⁷⁵Ni in the p3/2–f5/2–p1/2–g9/2 shell model with a Gaussian force

⁷⁵Ni is modelled as 19 neutrons outside an inert ⁵⁶Ni core, in the finite basis of the orbits 1p3/2, 0f5/2, 1p1/2 and 0g9/2 at ε = 0, 0.8, 1.1 and 3.5 MeV. They interact only through the force v exp(−r₁₂²/b²), for oscillator orbitals of length b, with v = −24 MeV in spin singlets and 12 MeV in triplets. Bound the ground-state energy E, the lowest of 163 levels.

After allowing for any numerical error, bounds are rounded outwards (lower ones down, upper ones up). Gaps come from the printed numbers, and each set of other percentages is rounded to sum to 100%, counting any unlisted rest.

Some diagonal elements of the interaction V, in MeV:
f5/2–f5/2, J = 0, 2, 4: −0.69, −0.17, 0.05
f5/2–p1/2, J = 2, 3: −0.32, 0.26
f5/2–g9/2, J = 2…7: 0.76, 0.36, 0.31, −0.10, 0.23, −1.06
p1/2–p1/2, J = 0: −0.45
p1/2–g9/2, J = 4, 5: 0.30, −0.26
g9/2–g9/2, J = 0, 2, 4, 6, 8: −0.95, −0.30, −0.09, 0.01, 0.08
Between J = 0 pairs in p3/2, f5/2, p1/2, g9/2, V ≈ [−1.33, −0.50, −1.25, −0.50; −0.50, −0.69, −0.26, −1.49; −1.25, −0.26, −0.45, −0.46; −0.50, −1.49, −0.46, −0.95].

Average over all determinants of (p3/2)⁴ (f5/2)⁶ (p1/2)² (g9/2)⁷. Pair counts times means of the unrounded V are 6·(−0.3717) for p3/2–p3/2, 24·0.0067 for p3/2–f5/2, 8·(−0.3327) for p3/2–p1/2, 28·(−0.0010) for p3/2–g9/2, 15·(−0.0759) for f5/2–f5/2, 12·0.0195 for f5/2–p1/2, 42·(−0.0813) for f5/2–g9/2, 1·(−0.4495) for p1/2–p1/2, 14·(−0.0122) for p1/2–g9/2 and 21·(−0.0394) for g9/2–g9/2. With Σε = 31.5, this centroid gives E ≤ 20.98.

H is the sum over 171 pairs of V + (ε₁ + ε₂)/18, whose lowest eigenvalues are at least −2.997 (J = 0⁺), −1.646 (J = 2⁺), −1.254 (J = 0⁺) and −0.822 (J = 7⁻). So E ≥ 171·(−2.997) ≥ −512.49. By Sasaki's bound one pair state holds at most (19 − 1)/2 = 9 pairs, so filling the multiplets gives E ≥ 9·(−2.997) + 45·(−1.646) + 9·(−1.254) + 108·(−0.822) ≥ −201.11.

Minimizing ⟨H⟩ over two-body density matrices that obey necessary conditions gives a lower bound. Coupled to good angular momentum, the matrix has 65 entries. D, Q and G require ⟨O†O⟩ ≥ 0 for O = aa, a†a† and a†a, and T1 and T2 require ⟨O†O + OO†⟩ ≥ 0 for a†a†a† and a†a†a, in blocks labelled by the rank and parity of O. Where a row's optimum clearly violates a block not yet imposed, one is named.
conditions | blocks, largest size | E ≥ | gap | violated eigenvalue | time
D | 13, 6 | −512.40 | 49749% | G(1⁺): −29 | 20 ms
DQ | 26, 6 | 15.87 | 378% | G(1⁺): −0.24 | 30 ms
DG | 29, 9 | 18.71 | 112% | Q(2⁺): −0.089 | 50 ms
DQG | 42, 9 | 19.13 | 73% | T2(3/2⁺): −0.0032 | 60 ms
+T1 | 63, 16 | 19.13 | 73% | T2(3/2⁺): −0.0032 | 0.2 s
+T2 | 88, 50 | 19.14 | 72% | – | 0.9 s
From above, Hartree–Fock (0.1 s) gives 20.64 and diagonalization in the better parity sector (76 states, 20 ms) gives 19.91. So 19.14 ≤ E ≤ 19.91 MeV, with the lower bound from the +T2 row, whose own certificate isn't printed. Gaps to that upper bound are shares of 1.07 MeV, the trial state's gain below the centroid.

In the trial state, the DQG certificate's squares make up its gap of 0.78 MeV (G 99%, Q 1%). Of its 16 G blocks, these matter most. Listed, from unrounded values, are the lowest eigenvalue at the DQ optimum, the MeV lost if the block is dropped, its squares' value in the trial state, and the main transitions in its leading square.
block | eigenvalue | loss | value | transitions
(2⁻) | −0.12 | 0.081 | 0.09 | 91% g9/2→f5/2, 9% f5/2→g9/2
(1⁺) | −0.24 | 0.053 | 0.26 | 24% f5/2→f5/2, 23% f5/2→p3/2, 21% p3/2→p3/2
(3⁺) | −0.24 | 0.016 | 0.18 | 35% f5/2→p1/2, 27% f5/2→p3/2, 19% f5/2→f5/2
(4⁻) | −0.12 | 0.0057 | 0.02 | 38% g9/2→p1/2, 37% g9/2→p3/2, 21% g9/2→f5/2

The orbits' occupations (uncertified), and the number of pairs in the fullest J = 0 state, with I the total spin:
optimum | p3/2 | f5/2 | p1/2 | g9/2 | pairs | ⟨I²⟩
DQ | 3.91 | 5.60 | 1.93 | 7.57 | 3.59 | −64.1
DQG | 3.98 | 5.85 | 1.98 | 7.19 | 1.85 | 0.0
+T1 | 3.98 | 5.85 | 1.98 | 7.19 | 1.85 | 0.0
+T2 | 3.98 | 5.85 | 1.98 | 7.19 | 1.85 | 0.04
Hartree–Fock | 4.00 | 6.00 | 2.00 | 7.00 | 1.00 | 23.6
diagonalization | 3.99 | 5.90 | 1.99 | 7.12 | 1.32 | 24.8
The +T2 optimum is still no state, as an odd number of nucleons has ⟨I²⟩ ≥ 3/4.

The lowest level of each of these spins, with the same H, has these two lower bounds and upper bound:
I | DQG | +T2 | E ≤
1/2 | 19.14 | 19.15 | 23.04
3/2 | 19.16 | 19.19 | 20.87
5/2 | 19.21 | 19.27 | 20.70
7/2 | 19.27 | 19.38 | 20.50
9/2 | 19.36 | 19.53 | 19.91
11/2 | 19.49 | 19.71 | 20.83
13/2 | 19.67 | 19.93 | 20.79
These figures can't order I = 1/2, 3/2, 5/2, 7/2 or 11/2 against I = 9/2. Above the I = 9/2 level, I = 13/2 lies at 0.02 to 1.26 MeV.